Ising network of six spins with a mode that reaches three spins

With Pauli matrices X, Y, Z, and no cut-off on the quanta, whose energy is the unit,
H = h + a†a + gV(a + a†), g = 0.3,
h = X₁ + X₂ + X₃ + X₄ + X₅ + X₆ − 0.25(Z₁Z₂ + Z₁Z₄ + Z₂Z₃ + Z₂Z₆ + Z₃Z₄ + Z₃Z₅ + Z₄Z₅ + Z₄Z₆ + Z₅Z₆),
V = Z₂ + Z₄ + Z₅.
Enclose the lowest energy E.

Bounds are rounded outwards (lower ones down, upper ones up). Gaps come from the printed numbers.

h has the lowest level −6.162. With |A|² = A†A, dropping |a + gV|² leaves h − 0.09V² ≥ −6.529, where
V² = 3 + 2(Z₂Z₄ + Z₂Z₅ + Z₄Z₅).
The bound ignores the commutators
C = [h, V] = −2i(Y₂ + Y₄ + Y₅),
D = [V, C] = −4(X₂ + X₄ + X₅),
C†C = 12 + 8(Y₂Y₄ + Y₂Y₅ + Y₄Y₅).

Eigenstates have ⟨[H, Va]⟩ = ⟨(C − V)a − gV²⟩ = 0. Adding cg times this and its adjoint turns the square into |a + g(1 − c)V − gcC|², and leaves h − g²[(1 + c²)V² − c(1 − c)D + c²C†C]. Its lowest level, a lower bound on E for any c, is at least −6.429 at c = 0.15, −6.417 at 0.2, −6.417 at 0.25, −6.427 at 0.3 and −6.482 at 0.4 (near the best of eleven values tried, 30 ms in all). For c = 0.25 the operator is
h − 0.095625V² + 0.016875D − 0.005625C†C = −0.354375 + X₁ + X₃ + X₆ + 0.9325(X₂ + X₄ + X₅) − 0.25(Z₁Z₂ + Z₁Z₄ + Z₂Z₃ + Z₂Z₆ + Z₃Z₄ + Z₃Z₅ + Z₄Z₆ + Z₅Z₆) − 0.045(Y₂Y₄ + Y₂Y₅ + Y₄Y₅) − 0.19125(Z₂Z₄ + Z₂Z₅) − 0.44125Z₄Z₅.

The adiabatic bound works with the coordinate q = (a + a†)/2 instead. The zero-point energy of an oscillator of frequency κ gives a†a ≥ (1 − κ²)q² − (1 − κ)/2, and what is left can be minimized at each q. The lowest level of h + 0.6qV is concave in q, so it lies above its chords, and its slope is at most 1.8 in size. At q = 0, ±0.2, …, ±1.2 it is at least −6.162, −6.2, −6.306, −6.466, −6.667, −6.898, −7.151. With κ = 0.5 the worst piece is −5.863 − 1.005q + 0.75q² − 0.25, at q ≈ 0.670, so E ≥ −6.450. A finer and wider grid gives −6.447 at κ = 0.5, and a coherent state at q = 0 gives E ≤ −6.161.

Ritz gives −6.295 with 1 quantum, −6.3217 with 2 and −6.32800 with 4. From below, E ≥ x if every 64×64 pivot Fₙ = h + n − x − (n + 1)g²VFₙ₊₁⁻¹V is positive, where a completed square shows Fₙ ≥ n/2 for large n. With that and Ritz at 16 quanta, E is in [−6.3281277, −6.3281276] (0.1 s). Relative to the shift from h's level (≈ 0.166) the gaps are 121% (square), 54% (commutator) and 72% (adiabatic).

uncertified means | h | V² | D | C†C
lowest level at c = 0 | −6.12 | 4.49 | 11.06 | 8.61
at c = 0.25 | −6.12 | 4.57 | 10.95 | 8.62
Ritz state, with ⟨a†a⟩ ≈ 0.12 | −6.04 | 4.38 | 10.74 | 10.56

As g varies, with the lower bounds on the left:
g | square | commutator (c) | adiabatic (κ) | E | coherent state
0.075 | −6.183 | −6.176 (0.2) | −6.177 (0.97) | [−6.171, −6.170] | −6.161
0.15 | −6.247 | −6.218 (0.25) | −6.224 (0.88) | [−6.198, −6.197] | −6.161
0.225 | −6.359 | −6.295 (0.25) | −6.312 (0.75) | [−6.247, −6.246] | −6.161
0.3 | −6.529 | −6.417 (0.25) | −6.447 (0.5) | [−6.329, −6.328] | −6.161
0.45 | −7.096 | −6.886 (0.2) | −7.018 (0.2) | [−6.703, −6.702] | −6.566
0.6 | −8.088 | −7.868 (0.15) | −8.149 (0.1) | [−7.705, −7.704] | −7.669